The curvature of the energy in N for the spin-1/2 XXZ model on a tree of eight sites

The bonds ⟨ij⟩ are 1–2, 2–3, 2–4, 2–5, 5–6, 5–7, 5–8. H = Σ J [SᵢˣSⱼˣ + SᵢʸSⱼʸ + Δ SᵢᶻSⱼᶻ], in the sector whose total Sᶻ is N below its maximum. With E(N) the lowest eigenvalue, is G = E(N + 1) + E(N − 1) − 2E(N) positive?
  (a) N = 4; J = 4; Δ = 1
  (b) N = 4; J = 4; Δ = 2

Bounds are rounded outwards (lower ones down, upper ones up). Percentages come from the rounded numbers as printed.

(a) Take N = 3. Turn sites 1, 3, 4 and 5 by π about z, which reverses the sign of the transverse terms (Marshall). No off-diagonal element is positive, so by Perron–Frobenius some ground state is nonnegative and has every symmetry. Up to the site permutations (1 6 3 7 4 8)(2 5) and (1 3), the amplitudes (with their weights) are ψ₁ on ↓↓↓↑↑↑↑↑ (6), ψ₂ on ↓↓↑↑↓↑↑↑ (6), ψ₃ on ↓↓↑↑↑↓↑↑ (18), ψ₄ on ↓↑↓↓↑↑↑↑ (2), ψ₅ on ↓↑↓↑↓↑↑↑ (6), ψ₆ on ↓↑↓↑↑↓↑↑ (18). The weight w counts the configurations that share an amplitude. H is symmetric for the squared norm Σ wψ², and ⟨H⟩ = Σ wψ(Hψ)/Σ wψ². On the amplitudes, H acts as
  (Hψ)₁ = 3ψ₁ − 2ψ₄ − 2ψ₅
  (Hψ)₂ = −3ψ₂ − 6ψ₃ − 4ψ₅
  (Hψ)₃ = −2ψ₂ − 3ψ₃ − 4ψ₆
  (Hψ)₄ = −6ψ₁ + ψ₄
  (Hψ)₅ = −2ψ₁ − 4ψ₂ − 5ψ₅ − 6ψ₆
  (Hψ)₆ = −4ψ₃ − 2ψ₅ + ψ₆
For any positive ψ, the lowest level is a weighted average of the entry-by-entry ratios Hψ/ψ, as the overlap of ψ with that nonnegative ground state shows. So the least ratio is a lower bound (Barta), while ⟨H⟩ is an upper bound. ψ = (7, 33, 15, 4, 39, 12) gives Hψ = (−65, −345, −159, −38, −413, −126), with ratios of about −9.29, −10.45, −10.6, −9.5, −10.59, −10.5. The least gives E(3) ≥ −53/5 = −10.6, and ⟨H⟩ = (−2730 − 68310 − 42930 − 304 − 96642 − 27216)/(294 + 6534 + 4050 + 32 + 9126 + 2592) ≤ −10.5237.

Take N = 4. The amplitudes (with their weights) are ψ₁ on ↓↓↓↓↑↑↑↑ (2), ψ₂ on ↓↓↓↑↓↑↑↑ (6), ψ₃ on ↓↓↓↑↑↓↑↑ (18), ψ₄ on ↓↓↑↑↓↓↑↑ (9), ψ₅ on ↓↓↑↑↑↓↓↑ (18), ψ₆ on ↓↑↓↓↓↑↑↑ (2), ψ₇ on ↓↑↓↓↑↓↑↑ (6), ψ₈ on ↓↑↓↑↑↓↓↑ (9). Now
  (Hψ)₁ = 5ψ₁ − 2ψ₆
  (Hψ)₂ = −ψ₂ − 6ψ₃ − 2ψ₆
  (Hψ)₃ = −2ψ₂ + ψ₃ − 2ψ₅ − 2ψ₇
  (Hψ)₄ = −ψ₄ − 8ψ₅
  (Hψ)₅ = −2ψ₃ − 4ψ₄ − 3ψ₅ − 4ψ₈
  (Hψ)₆ = −2ψ₁ − 6ψ₂ − 7ψ₆ − 6ψ₇
  (Hψ)₇ = −6ψ₃ − 2ψ₆ − ψ₇
  (Hψ)₈ = −8ψ₅ − ψ₈
ψ = (6, 12, 6, 9, 11, 40, 12, 9) gives Hψ = (−50, −128, −64, −97, −117, −436, −128, −97), with ratios of about −8.33, −10.67, −10.67, −10.78, −10.64, −10.9, −10.67, −10.78. The least gives E(4) ≥ −109/10 = −10.9, and ⟨H⟩ = (−600 − 9216 − 6912 − 7857 − 23166 − 34880 − 9216 − 7857)/(72 + 864 + 648 + 729 + 2178 + 3200 + 864 + 729) = −2266/211 ≤ −10.7393.

Take N = 5. The amplitudes (with their weights) are ψ₁ on ↓↓↓↓↓↑↑↑ (2), ψ₂ on ↓↓↓↓↑↓↑↑ (6), ψ₃ on ↓↓↓↑↓↓↑↑ (18), ψ₄ on ↓↓↓↑↑↓↓↑ (18), ψ₅ on ↓↓↑↑↑↓↓↓ (6), ψ₆ on ↓↑↓↓↑↓↓↑ (6). Now
  (Hψ)₁ = ψ₁ − 6ψ₂
  (Hψ)₂ = −2ψ₁ + 3ψ₂ − 2ψ₅
  (Hψ)₃ = ψ₃ − 4ψ₄ − 2ψ₅
  (Hψ)₄ = −4ψ₃ − 3ψ₄ − 2ψ₆
  (Hψ)₅ = −2ψ₂ − 6ψ₃ − 5ψ₅ − 4ψ₆
  (Hψ)₆ = −6ψ₄ − 4ψ₅ − 3ψ₆
ψ = (4, 7, 12, 15, 39, 33) gives Hψ = (−38, −65, −126, −159, −413, −345), with ratios of about −9.5, −9.29, −10.5, −10.6, −10.59, −10.45. The least gives E(5) ≥ −53/5 = −10.6, and ⟨H⟩ = (−304 − 2730 − 27216 − 42930 − 96642 − 68310)/(32 + 294 + 2592 + 4050 + 9126 + 6534) ≤ −10.5237.

Hence G ≥ −10.6 − 10.6 − 2·(−10.7393) = 0.2786 and G ≤ −10.5237 − 10.5237 − 2·(−10.9) = 0.7526, a range of 108% of the uncertified numerical value 0.440. So G > 0, and at any chemical potential μ strictly between −0.1393 and 0.1393, E − μN is lower at N = 4 than at 3 or 5.

(b) Take N = 3. Up to the site permutations (1 6 3 7 4 8)(2 5) and (1 3), the amplitudes (with their weights) are ψ₁ on ↓↓↓↑↑↑↑↑ (6), ψ₂ on ↓↓↑↑↓↑↑↑ (6), ψ₃ on ↓↓↑↑↑↓↑↑ (18), ψ₄ on ↓↑↓↓↑↑↑↑ (2), ψ₅ on ↓↑↓↑↓↑↑↑ (6), ψ₆ on ↓↑↓↑↑↓↑↑ (18). Now
  (Hψ)₁ = 6ψ₁ − 2ψ₄ − 2ψ₅
  (Hψ)₂ = −6ψ₂ − 6ψ₃ − 4ψ₅
  (Hψ)₃ = −2ψ₂ − 4ψ₃ − 4ψ₆
  (Hψ)₄ = −6ψ₁ + 2ψ₄
  (Hψ)₅ = −2ψ₁ − 4ψ₂ − 10ψ₅ − 6ψ₆
  (Hψ)₆ = −4ψ₃ − 2ψ₅ + 2ψ₆
ψ = (3, 18, 6, 2, 27, 5) gives Hψ = (−40, −252, −80, −14, −378, −68), with ratios of about −13.33, −14, −13.33, −7, −14, −13.6. The least gives E(3) ≥ −14, and ⟨H⟩ = (−720 − 27216 − 8640 − 56 − 61236 − 6120)/(54 + 1944 + 648 + 8 + 4374 + 450) ≤ −13.9058.

Take N = 4. The amplitudes (with their weights) are ψ₁ on ↓↓↓↓↑↑↑↑ (2), ψ₂ on ↓↓↓↑↓↑↑↑ (6), ψ₃ on ↓↓↓↑↑↓↑↑ (18), ψ₄ on ↓↓↑↑↓↓↑↑ (9), ψ₅ on ↓↓↑↑↑↓↓↑ (18), ψ₆ on ↓↑↓↓↓↑↑↑ (2), ψ₇ on ↓↑↓↓↑↓↑↑ (6), ψ₈ on ↓↑↓↑↑↓↓↑ (9). Now
  (Hψ)₁ = 10ψ₁ − 2ψ₆
  (Hψ)₂ = −2ψ₂ − 6ψ₃ − 2ψ₆
  (Hψ)₃ = −2ψ₂ + 2ψ₃ − 2ψ₅ − 2ψ₇
  (Hψ)₄ = −2ψ₄ − 8ψ₅
  (Hψ)₅ = −2ψ₃ − 4ψ₄ − 6ψ₅ − 4ψ₈
  (Hψ)₆ = −2ψ₁ − 6ψ₂ − 14ψ₆ − 6ψ₇
  (Hψ)₇ = −6ψ₃ − 2ψ₆ − 2ψ₇
  (Hψ)₈ = −8ψ₅ − 2ψ₈
ψ = (2, 4, 1, 1, 1, 25, 4, 1) gives Hψ = (−30, −64, −16, −10, −16, −402, −64, −10), with ratios −15, −16, −16, −10, −16, −16.08, −16, −10. The least gives E(4) ≥ −16.08, and ⟨H⟩ = (−120 − 1536 − 288 − 90 − 288 − 20100 − 1536 − 90)/(8 + 96 + 18 + 9 + 18 + 1250 + 96 + 9) = −1503/94 ≤ −15.9893.

Take N = 5. The amplitudes (with their weights) are ψ₁ on ↓↓↓↓↓↑↑↑ (2), ψ₂ on ↓↓↓↓↑↓↑↑ (6), ψ₃ on ↓↓↓↑↓↓↑↑ (18), ψ₄ on ↓↓↓↑↑↓↓↑ (18), ψ₅ on ↓↓↑↑↑↓↓↓ (6), ψ₆ on ↓↑↓↓↑↓↓↑ (6). Now
  (Hψ)₁ = 2ψ₁ − 6ψ₂
  (Hψ)₂ = −2ψ₁ + 6ψ₂ − 2ψ₅
  (Hψ)₃ = 2ψ₃ − 4ψ₄ − 2ψ₅
  (Hψ)₄ = −4ψ₃ − 4ψ₄ − 2ψ₆
  (Hψ)₅ = −2ψ₂ − 6ψ₃ − 10ψ₅ − 4ψ₆
  (Hψ)₆ = −6ψ₄ − 4ψ₅ − 6ψ₆
ψ = (2, 3, 5, 6, 27, 18) gives Hψ = (−14, −40, −68, −80, −378, −252), with ratios of about −7, −13.33, −13.6, −13.33, −14, −14. The least gives E(5) ≥ −14, and ⟨H⟩ = (−56 − 720 − 6120 − 8640 − 61236 − 27216)/(8 + 54 + 450 + 648 + 4374 + 1944) ≤ −13.9058.

Hence G ≥ −14 − 14 − 2·(−15.9893) = 3.9786 and G ≤ −13.9058 − 13.9058 − 2·(−16.08) = 4.3484, a range of 8.7% of the numerical value 4.269. So G > 0, and at any chemical potential μ strictly between −1.9893 and 1.9893, E − μN is lower at N = 4 than at 3 or 5.